Density-matrix bounds for hydroxydiazene (HNNOH) as the N1–N2 bond stretches, (8e, 7o)

The model geometry is planar Cs, with these bond lengths in Å: N1–N2 1.23; N2–O 1.33; N1–H1 1.02; O–H2 0.98. Angles: O–N2–N1 113°, H1–N1–N2 107°, H2–O–N2 107°. Dihedrals: O–N2–N1–H1 180°, H2–O–N2–N1 0°. From there N1–N2 is set to r = 1, 1.23, 1.5, 1.8, 2.1, 2.5 and 3.1 Å, the pieces moving rigidly. At each point H is the Coulomb Hamiltonian of 8 electrons in the 7 natural orbitals of a ¹A′ CASSCF/cc-pVDZ solution, with 8 inner orbitals (8 a′) kept full. This finite model is defined by its integrals in double precision, and its lower bounds say nothing about the continuum.

Orbitals at 1.23 Å (Cs labels; main atomic weights):
1 (a″): O 2pπ
2 (a′): mixed; O 2p 37%, N2 2p 22%, N1 2p 22%
3 (a′): mixed; N 2p 49%, O 2p 28%
4 (a″): π(N1–N2); N1 2p 55%, N2 2p 42%
5 (a″): π*(N1–N2); N2 2p 50%, N1 2p 44%
6 (a′): σ*(N1–N2, O–H2); H2 1s 25%, N1 2p 23%, N2 2p 15%
7 (a′): σ*(N1–N2, O–H2); H2 1s 34%, N2 2p 17%, O 2p 15%

E(r) is H's lowest singlet eigenvalue, in millihartree (mEh) from −184.846 hartree. The correlation energy will mean its depth below the restricted Hartree–Fock solution of H that is reached from Φ, the closed-shell determinant of these orbitals with most weight in that state. How do the lower bounds hold up along this path, and do MP2 or coupled cluster fall below them?

Energy bounds are rounded outwards (lower ones down, upper ones up), and MP2, CCSD and CCSD(T) energies towards E. The bounds' gaps, and the percentages that follow, come from the printed numbers.

⟨H⟩ is linear in the one- and two-electron density matrices (the moments), so its minimum under conditions that every state obeys is a lower bound, here certified in interval arithmetic. The minimizing moments are called the optimum. With annihilators a, occupations n = a†a and their total N, ⟨B†B⟩ ≥ 0 for any linear combination B of monomials aa (D), a†a† (Q) or a†a (G). For aaa (T1) or a†aa (T2), the three-electron terms cancel in ⟨B†B + BB†⟩ ≥ 0. The moments are spin-invariant, and obey the sum rules ⟨X(N − 8)⟩ = ⟨XS_z⟩ = 0 for X = 1 or a†a.

Full CI gives the trial state Ψ (¹A′), which is numerically exact, so the gaps below are the lower bounds' own slack.
r | natural occupations | weight of Φ | correlation energy | E ≤
1 Å | 2.00 1.99 1.98 1.97 0.04 0.02 0.01 | 0.97 | 74.3 | 46.165
1.23 Å | 2.00 1.98 1.98 1.92 0.08 0.02 0.02 | 0.94 | 103 | −102.964
1.5 Å | 2.00 1.98 1.94 1.83 0.17 0.06 0.02 | 0.88 | 147 | −58.209
1.8 Å | 2.00 1.98 1.85 1.63 0.37 0.15 0.02 | 0.75 | 191 | 12.526
2.1 Å | 2.00 1.98 1.61 1.33 0.67 0.39 0.02 | 0.53 | 190 | 46.979
2.5 Å | 2.00 1.98 1.30 1.10 0.90 0.70 0.02 | 0.31 | 192 | 54.913
3.1 Å | 2.00 1.98 1.11 1.03 0.98 0.89 0.02 | 0.22 | 196 | 56.045

Lower bounds, with each gap as a share of the correlation energy:
r | DQ | DQG | DQG+T1 | DQG+T1+T2
1 Å | −98.7 (195%) | 43.87 (3.1%) | 45.548 (0.83%) | 46.131 (0.046%)
1.23 Å | −361 (251%) | −107.08 (4.0%) | −104.401 (1.4%) | −103.127 (0.16%)
1.5 Å | −523 (316%) | −66.40 (5.6%) | −61.62 (2.3%) | −58.987 (0.53%)
1.8 Å | −637 (340%) | −0.96 (7.1%) | 7.12 (2.8%) | 10.751 (0.93%)
2.1 Å | −719 (403%) | 36.43 (5.6%) | 42.78 (2.2%) | 45.646 (0.70%)
2.5 Å | −788 (439%) | 47.24 (4.0%) | 52.73 (1.1%) | 54.485 (0.22%)
3.1 Å | −857 (466%) | 50.98 (2.6%) | 54.684 (0.69%) | 55.903 (0.072%)
mean seconds | 0.1 | 0.2 | 0.5 | 2.6

Next is the DQG optimum, uncertified. An eigenvalue is the least value of a condition's mean square over B with coefficients of norm 1 (– if above −10⁻⁵).
r | DQG gap | largest difference from Ψ's occupations | T1 eigenvalue | T2 eigenvalue | gap closed by T1
1 Å | 2.295 | 0.0028 | −0.0012 | −0.0024 | 73%
1.23 Å | 4.116 | 0.0074 | −0.0036 | −0.0051 | 65%
1.5 Å | 8.191 | 0.016 | −0.011 | −0.016 | 58%
1.8 Å | 13.486 | 0.019 | −0.024 | −0.039 | 60%
2.1 Å | 10.549 | 0.031 | −0.030 | −0.048 | 60%
2.5 Å | 7.673 | 0.050 | −0.059 | −0.098 | 72%
3.1 Å | 5.065 | 0.033 | −0.062 | −0.10 | 73%

At 1.23 Å, Ψ has the leading weights |2222000⟩ 0.939, |2220200⟩ 0.031, |2112011⟩ 0.0064 (digits are occupations of that point's natural orbitals, in order). The DQG optimum violates T1, for example on orbitals 2, 3 [mixed] and 7 [σ*(N1–N2, O–H2)]. For B = a₇↑a₃↑a₂↑ (braces are anticommutators), {B†, B} = n₂↑n₃↑n₇↑ + (1−n₂↑)(1−n₃↑)(1−n₇↑) = 1 − n₂↑ − n₃↑ − n₇↑ + n₂↑n₃↑ + n₂↑n₇↑ + n₃↑n₇↑ has the mean 0.0004 in Ψ, but −0.0009 in that optimum. Alone, this inequality gives E ≥ −107.03, closing 1.2% of the gap.

That optimum also violates T2, for example on orbitals 4 [π(N1–N2)], 5 [π*(N1–N2)] and 6, 7 [σ*(N1–N2, O–H2)]. Take B₁ = a†₆↓a₆↑a₅↑, B₂ = a†₇↓a₇↑a₅↑ and B₃ = a†₄↓a₅↑a₄↑.
rounded mean of | Ψ | DQG
{B₁†, B₁} = n₅↑n₆↑(1−n₆↓) + (1−n₅↑)(1−n₆↑)n₆↓ = n₆↓ + n₅↑n₆↑ − n₅↑n₆↓ − n₆↑n₆↓ | 0.0060 | 0.0036
{B₂†, B₂} = n₅↑n₇↑(1−n₇↓) + (1−n₅↑)(1−n₇↑)n₇↓ | 0.0054 | 0.0032
{B₃†, B₃} = n₄↑(1−n₄↓)n₅↑ + (1−n₄↑)n₄↓(1−n₅↑) | 0.0009 | 0.0005
{B₁†, B₂} = [n₅↑ + (1−n₅↑)]a†₆↑a†₇↓a₇↑a₆↓ = a†₆↑a†₇↓a₇↑a₆↓ | −0.0036 | −0.0024
{B₁†, B₃} = −[n₅↑ + (1−n₅↑)]a†₄↓a†₆↑a₆↓a₄↑ = −a†₄↓a†₆↑a₆↓a₄↑ | −0.0010 | −0.0013
{B₂†, B₃} = −[n₅↑ + (1−n₅↑)]a†₄↓a†₇↑a₇↓a₄↑ = −a†₄↓a†₇↑a₇↓a₄↑ | −0.0007 | −0.0013
For B = B₁ + B₂ + B₃, the last column gives ⟨B†B + BB†⟩ = 0.0036 + 0.0032 + 0.0005 − 2×0.0024 − 2×0.0013 − 2×0.0013 = −0.0027, against 0.0017 in Ψ. Alone, this 3×3 block gives E ≥ −107.06, closing 0.5% of the gap.

At 1.8 Å, where the DQG gap is largest in mEh, Ψ has the leading weights |2222000⟩ 0.750, |2220200⟩ 0.139, |2211110⟩ 0.041. The DQG optimum violates T1, for example on orbitals 3 [σ(N1–N2)], 4 [π(N1–N2)], 5 [π*(N1–N2)] and 6 [σ*(N1–N2)]. Take B₁ = a₅↓a₄↑a₃↑ and B₂ = a₆↑a₃↓a₃↑.
rounded mean of | Ψ | DQG
{B₁†, B₁} = n₃↑n₄↑n₅↓ + (1−n₃↑)(1−n₄↑)(1−n₅↓) = 1 − n₃↑ − n₄↑ − n₅↓ + n₃↑n₄↑ + n₃↑n₅↓ + n₄↑n₅↓ | 0.004 | 0.002
{B₂†, B₂} = n₃↑n₃↓n₆↑ + (1−n₃↑)(1−n₃↓)(1−n₆↑) | 0.002 | 0.000
{B₁†, B₂} = [n₃↑ + (1−n₃↑)]a†₄↑a†₅↓a₆↑a₃↓ = a†₄↑a†₅↓a₆↑a₃↓ | −0.002 | −0.010
In the last column B₂ has a mean square of about zero, which by Cauchy–Schwarz leaves no room for such a cross term. For B = B₁ + B₂, ⟨B†B + BB†⟩ = 0.002 + 0.000 − 2×0.010 = −0.018, against 0.002 in Ψ. Alone, this 2×2 block gives E ≥ 0.05, closing 7.5% of the gap.

That optimum also violates T2, for example on orbitals 3 [σ(N1–N2)], 4 [π(N1–N2)] and 6 [σ*(N1–N2)]. Take B₁ = a†₆↓a₆↑a₃↑ and B₂ = a†₄↓a₄↑a₃↑.
rounded mean of | Ψ | DQG
{B₁†, B₁} = n₃↑n₆↑(1−n₆↓) + (1−n₃↑)(1−n₆↑)n₆↓ = n₆↓ + n₃↑n₆↑ − n₃↑n₆↓ − n₆↑n₆↓ | 0.015 | 0.005
{B₂†, B₂} = n₃↑n₄↑(1−n₄↓) + (1−n₃↑)(1−n₄↑)n₄↓ | 0.002 | −0.003
{B₁†, B₂} = [n₃↑ + (1−n₃↑)]a†₄↓a†₆↑a₆↓a₄↑ = a†₄↓a†₆↑a₆↓a₄↑ | 0.005 | 0.012
The last column's −0.003 for B₂ is already impossible, and the cross term makes it worse. For B = B₁ − B₂, ⟨B†B + BB†⟩ = 0.005 − 0.003 − 2×0.012 = −0.022, against 0.007 in Ψ. Alone, this 2×2 block gives E ≥ −0.24, closing 5.3% of the gap.

At 3.1 Å, Ψ has the leading weights |2211110⟩ 0.239, |2222000⟩ 0.221, |2220200⟩ 0.206. The DQG optimum violates T1, for example on orbitals 3 [σ(N1–N2)], 4 [π(N1–N2)], 5 [π*(N1–N2)] and 6 [σ*(N1–N2)]. Take B₁ = a₅↓a₅↑a₃↑ and B₂ = a₆↓a₅↑a₄↑.
rounded mean of | Ψ | DQG
{B₁†, B₁} = n₃↑n₅↑n₅↓ + (1−n₃↑)(1−n₅↑)(1−n₅↓) = 1 − n₃↑ − n₅↑ − n₅↓ + n₃↑n₅↑ + n₃↑n₅↓ + n₅↑n₅↓ | 0.375 | 0.488
{B₂†, B₂} = n₄↑n₅↑n₆↓ + (1−n₄↑)(1−n₅↑)(1−n₆↓) | 0.162 | 0.021
{B₁†, B₂} = [n₅↑ + (1−n₅↑)]a†₃↑a†₅↓a₆↓a₄↑ = a†₃↑a†₅↓a₆↓a₄↑ | −0.245 | −0.178
In the last column the cross term's size exceeds the Cauchy–Schwarz limit √(0.488×0.021) = 0.101. For B = B₁ + 2B₂, ⟨B†B + BB†⟩ = 0.488 + 4×0.021 − 4×0.178 = −0.140, against 0.043 in Ψ. Alone, this 2×2 block, the better of two tried, gives E ≥ 51.07, closing 1.8% of the gap.

MP2, CCSD (iterated from the CISD amplitudes) and CCSD(T) are floating-point values for the same H, on the restricted Hartree–Fock solution that Φ relaxes to. A value below a lower bound is marked with the first rung that shows it. A – means that the method was not run, the reference being too poor, or did not converge. Unmarked values lie above E.
r | HOMO–LUMO gap (hartree) | MP2 | CCSD | CCSD(T)
1 Å | 0.91 | 62.7 | 46.336 | 46.252
1.23 Å | 0.69 | −81.9 | −102.25 | −102.54
1.5 Å | 0.51 | −32.6 | −54.9 | −56.35
1.8 Å | 0.42 | 118.4 | 27.6 | 0.6 < DQG+T1
2.1 Å | 0.46 | 202.2 | 56.5 | 7.0 < DQG
2.5 Å | 0.52 | 219.1 | – | –
3.1 Å | 0.49 | 225.9 | – | –
CCSD(T) is below this H's exact energy at 1.8 Å and 2.1 Å, at 2.1 Å by at least 45.646 − 7.0 = 38.646 mEh (20% of the correlation energy).

One point's lower bound and another's upper bound enclose E(3.1 Å) − E(1.23 Å), which the trial energies put at 159.009.
conditions | at least | at most | width over that
DQG | 50.98 − (−102.964) = 153.944 | 56.045 − (−107.08) = 163.125 | 5.8%
DQG+T1 | 54.684 − (−102.964) = 157.648 | 56.045 − (−104.401) = 160.446 | 1.8%
DQG+T1+T2 | 55.903 − (−102.964) = 158.867 | 56.045 − (−103.127) = 159.172 | 0.19%
DQG proves that 1.23 Å is the lowest of these points in this orbital space, whereas DQ cannot rule out 1.5 Å, 1.8 Å, 2.1 Å, 2.5 Å or 3.1 Å.